Rotating before bounding: seven Pauli strings on two qubits

Each site has a spin ½ with Pauli matrices X, Y, Z, and a string is a product of these. Enclose the lowest eigenvalue E₀ of
  (a) H = −4Z₂ + X₁X₂ − 4Y₁X₂ − 4X₁Z₂ + 4Z₁Z₂ + 4Y₁Z₂ + 2X₁Y₂
  (b) H = 2Z₂ + X₁X₂ − 3Y₁X₂ − 2X₁Z₂ + 2Z₁Z₂ + 2Y₁Z₂ + X₁Y₂
  (c) H = 3Z₂ + 2X₁X₂ − 2Y₁X₂ + 3X₁Z₂ + 3Z₁Z₂ − 3Y₁Z₂ + 3X₁Y₂

Bounds, including intermediate ones, are rounded outwards (lower ones down, upper ones up). Percentages come from the rounded numbers as printed.

(a) A sum Σ aP of mutually anticommuting strings squares to Σ a², so it is at least −√(Σ a²). Splitting the terms into such groups,
  X₁X₂ − 4Y₁X₂ − 4Z₂ ≥ −√(1 + 16 + 16) = −√33
  −4X₁Z₂ + 4Z₁Z₂ + 4Y₁Z₂ ≥ −√(16 + 16 + 16) = −4√3
  2X₁Y₂ ≥ −2
and E₀ ≥ −2 − 4√3 − √33 ≥ −14.6728.

A unitary U = exp(iθG/2) keeps the spectrum but changes this bound, so G and θ can be chosen to improve it. A string P that anticommutes with G becomes U†PU = cP + i·sPG, where c = cos θ and s = sin θ. G = Y₂ with c = 0.6, s = −0.8 sends
  −4Z₂ → −2.4Z₂ + 3.2X₂, X₁X₂ → 0.6X₁X₂ + 0.8X₁Z₂, −4Y₁X₂ → −2.4Y₁X₂ − 3.2Y₁Z₂, −4X₁Z₂ → −2.4X₁Z₂ + 3.2X₁X₂, 4Z₁Z₂ → 2.4Z₁Z₂ − 3.2Z₁X₂, 4Y₁Z₂ → 2.4Y₁Z₂ − 3.2Y₁X₂
and gives H′ = −2.4Z₂ + 3.2X₂ + 3.8X₁X₂ − 1.6X₁Z₂ − 5.6Y₁X₂ − 0.8Y₁Z₂ + 2.4Z₁Z₂ − 3.2Z₁X₂ + 2X₁Y₂.
G = X₁Z₂ with c = 0.96, s = −0.28 sends
  3.2X₂ → 3.072X₂ − 0.896X₁Y₂, 3.8X₁X₂ → 3.648X₁X₂ − 1.064Y₂, −0.8Y₁Z₂ → −0.768Y₁Z₂ + 0.224Z₁, 2.4Z₁Z₂ → 2.304Z₁Z₂ + 0.672Y₁, 2X₁Y₂ → 1.92X₁Y₂ + 0.56X₂
and gives H″ = −2.4Z₂ + 3.632X₂ + 1.024X₁Y₂ + 3.648X₁X₂ − 1.064Y₂ − 1.6X₁Z₂ − 5.6Y₁X₂ − 0.768Y₁Z₂ + 0.224Z₁ + 2.304Z₁Z₂ + 0.672Y₁ − 3.2Z₁X₂.

Grouping again,
  0.224Z₁ + 0.672Y₁ + 1.024X₁Y₂ ≥ −1.246
  3.632X₂ − 1.6X₁Z₂ + 2.304Z₁Z₂ − 0.768Y₁Z₂ ≥ −4.653
  3.648X₁X₂ − 3.2Z₁X₂ − 5.6Y₁X₂ − 2.4Z₂ − 1.064Y₂ ≥ −7.862
so E₀ ≥ −13.761.

For an upper bound, use the original H and take the state (unnormalized, with Z = 1 on ↑):
  (2 + 2i)|↑↑⟩ − 3i|↑↓⟩ + 6|↓↑⟩ + i|↓↓⟩ on sites 1 and 2, with ⟨Z₂⟩ = 17/27, ⟨X₁X₂⟩ = 2/27, ⟨X₁Y₂⟩ = −16/27, ⟨X₁Z₂⟩ = 5/9, ⟨Y₁X₂⟩ = 20/27, ⟨Y₁Z₂⟩ = −4/9, ⟨Z₁Z₂⟩ = −2/3
This gives ⟨H⟩ = −4·(17/27) + 2/27 − 4·(20/27) − 4·(5/9) + 4·(−2/3) + 4·(−4/9) + 2·(−16/27) = −358/27 ≤ −13.2592.

Hence −13.761 ≤ E₀ ≤ −13.2592, a gap of 3.8% of the trial energy's depth below the spectrum's mean (at 0). Numerically (uncertified) E₀ ≈ −13.3985, so the lower bound has 72% of the slack.

(b) Grouping the terms,
  X₁X₂ − 3Y₁X₂ + 2Z₂ ≥ −√(1 + 9 + 4) = −√14
  −2X₁Z₂ + 2Z₁Z₂ + 2Y₁Z₂ ≥ −√(4 + 4 + 4) = −2√3
  X₁Y₂ ≥ −1
and E₀ ≥ −1 − 2√3 − √14 ≥ −8.2058.

G = Y₂ with c = 0.6, s = 0.8 sends
  2Z₂ → 1.2Z₂ + 1.6X₂, X₁X₂ → 0.6X₁X₂ − 0.8X₁Z₂, −3Y₁X₂ → −1.8Y₁X₂ + 2.4Y₁Z₂, −2X₁Z₂ → −1.2X₁Z₂ − 1.6X₁X₂, 2Z₁Z₂ → 1.2Z₁Z₂ + 1.6Z₁X₂, 2Y₁Z₂ → 1.2Y₁Z₂ + 1.6Y₁X₂
and gives H′ = 1.2Z₂ + 1.6X₂ − X₁X₂ − 2X₁Z₂ − 0.2Y₁X₂ + 3.6Y₁Z₂ + 1.2Z₁Z₂ + 1.6Z₁X₂ + X₁Y₂.
G = X₁X₂ with c = 0.96, s = 0.28 sends
  1.2Z₂ → 1.152Z₂ − 0.336X₁Y₂, −2X₁Z₂ → −1.92X₁Z₂ + 0.56Y₂, −0.2Y₁X₂ → −0.192Y₁X₂ − 0.056Z₁, 1.6Z₁X₂ → 1.536Z₁X₂ − 0.448Y₁, X₁Y₂ → 0.96X₁Y₂ + 0.28Z₂
and gives H″ = 1.432Z₂ + 0.624X₁Y₂ + 1.6X₂ − X₁X₂ − 1.92X₁Z₂ + 0.56Y₂ − 0.192Y₁X₂ − 0.056Z₁ + 3.6Y₁Z₂ + 1.2Z₁Z₂ + 1.536Z₁X₂ − 0.448Y₁.

Grouping again,
  −0.056Z₁ − 0.448Y₁ + 0.624X₁Y₂ ≥ −0.771
  1.6X₂ − 1.92X₁Z₂ + 1.2Z₁Z₂ + 3.6Y₁Z₂ + 0.56Y₂ ≥ −4.579
  −X₁X₂ + 1.536Z₁X₂ − 0.192Y₁X₂ + 1.432Z₂ ≥ −2.334
so E₀ ≥ −7.684.

For an upper bound, use the original H and take the state:
  i|↑↑⟩ + 7|↑↓⟩ + (−1 + 4i)|↓↑⟩ + (−2 + 2i)|↓↓⟩ on sites 1 and 2, with ⟨Z₂⟩ = −13/25, ⟨X₁X₂⟩ = −2/15, ⟨X₁Y₂⟩ = −52/75, ⟨X₁Z₂⟩ = 12/25, ⟨Y₁X₂⟩ = 4/5, ⟨Y₁Z₂⟩ = −26/75, ⟨Z₁Z₂⟩ = −19/25
This gives ⟨H⟩ = 2·(−13/25) − 2/15 − 3·(4/5) − 2·(12/25) + 2·(−19/25) + 2·(−26/75) − 52/75 = −7.44.

Hence −7.684 ≤ E₀ ≤ −7.44, a gap of 3.3% of the trial energy's depth below the spectrum's mean (at 0). Numerically E₀ ≈ −7.4860, so the lower bound has 81% of the slack.

(c) Grouping the terms,
  2X₁X₂ + 3Z₂ + 3X₁Y₂ ≥ −√(4 + 9 + 9) = −√22
  3X₁Z₂ + 3Z₁Z₂ − 3Y₁Z₂ ≥ −√(9 + 9 + 9) = −3√3
  −2Y₁X₂ ≥ −2
and E₀ ≥ −2 − 3√3 − √22 ≥ −11.8866.

G = Y₂ with c = 0.96, s = −0.28 sends
  3Z₂ → 2.88Z₂ − 0.84X₂, 2X₁X₂ → 1.92X₁X₂ + 0.56X₁Z₂, −2Y₁X₂ → −1.92Y₁X₂ − 0.56Y₁Z₂, 3X₁Z₂ → 2.88X₁Z₂ − 0.84X₁X₂, 3Z₁Z₂ → 2.88Z₁Z₂ − 0.84Z₁X₂, −3Y₁Z₂ → −2.88Y₁Z₂ + 0.84Y₁X₂
and gives H′ = 2.88Z₂ − 0.84X₂ + 1.08X₁X₂ + 3.44X₁Z₂ − 1.08Y₁X₂ − 3.44Y₁Z₂ + 2.88Z₁Z₂ − 0.84Z₁X₂ + 3X₁Y₂.

Grouping again,
  −0.84X₂ + 3.44X₁Z₂ + 2.88Z₁Z₂ − 3.44Y₁Z₂ ≥ −5.716
  1.08X₁X₂ + 2.88Z₂ + 3X₁Y₂ ≥ −4.297
  −0.84Z₁X₂ − 1.08Y₁X₂ ≥ −1.369
so E₀ ≥ −11.382.

For an upper bound, use the original H and take the state:
  |↑↑⟩ + 7|↑↓⟩ + (−2 + 4i)|↓↑⟩ + (2 − 2i)|↓↓⟩ on sites 1 and 2, with ⟨Z₂⟩ = −6/13, ⟨X₁X₂⟩ = −4/13, ⟨X₁Y₂⟩ = ⟨Z₁Z₂⟩ = −10/13, ⟨X₁Z₂⟩ = −16/39, ⟨Y₁X₂⟩ = 2/3, ⟨Y₁Z₂⟩ = 6/13
This gives ⟨H⟩ = 3·(−6/13) + 2·(−4/13) − 2·(2/3) + 3·(−16/39) + 3·(−10/13) − 3·(6/13) + 3·(−10/13) = −412/39 ≤ −10.5641.

Hence −11.382 ≤ E₀ ≤ −10.5641, a gap of 7.7% of the trial energy's depth below the spectrum's mean (at 0). Numerically E₀ ≈ −10.6230, so the lower bound has 93% of the slack.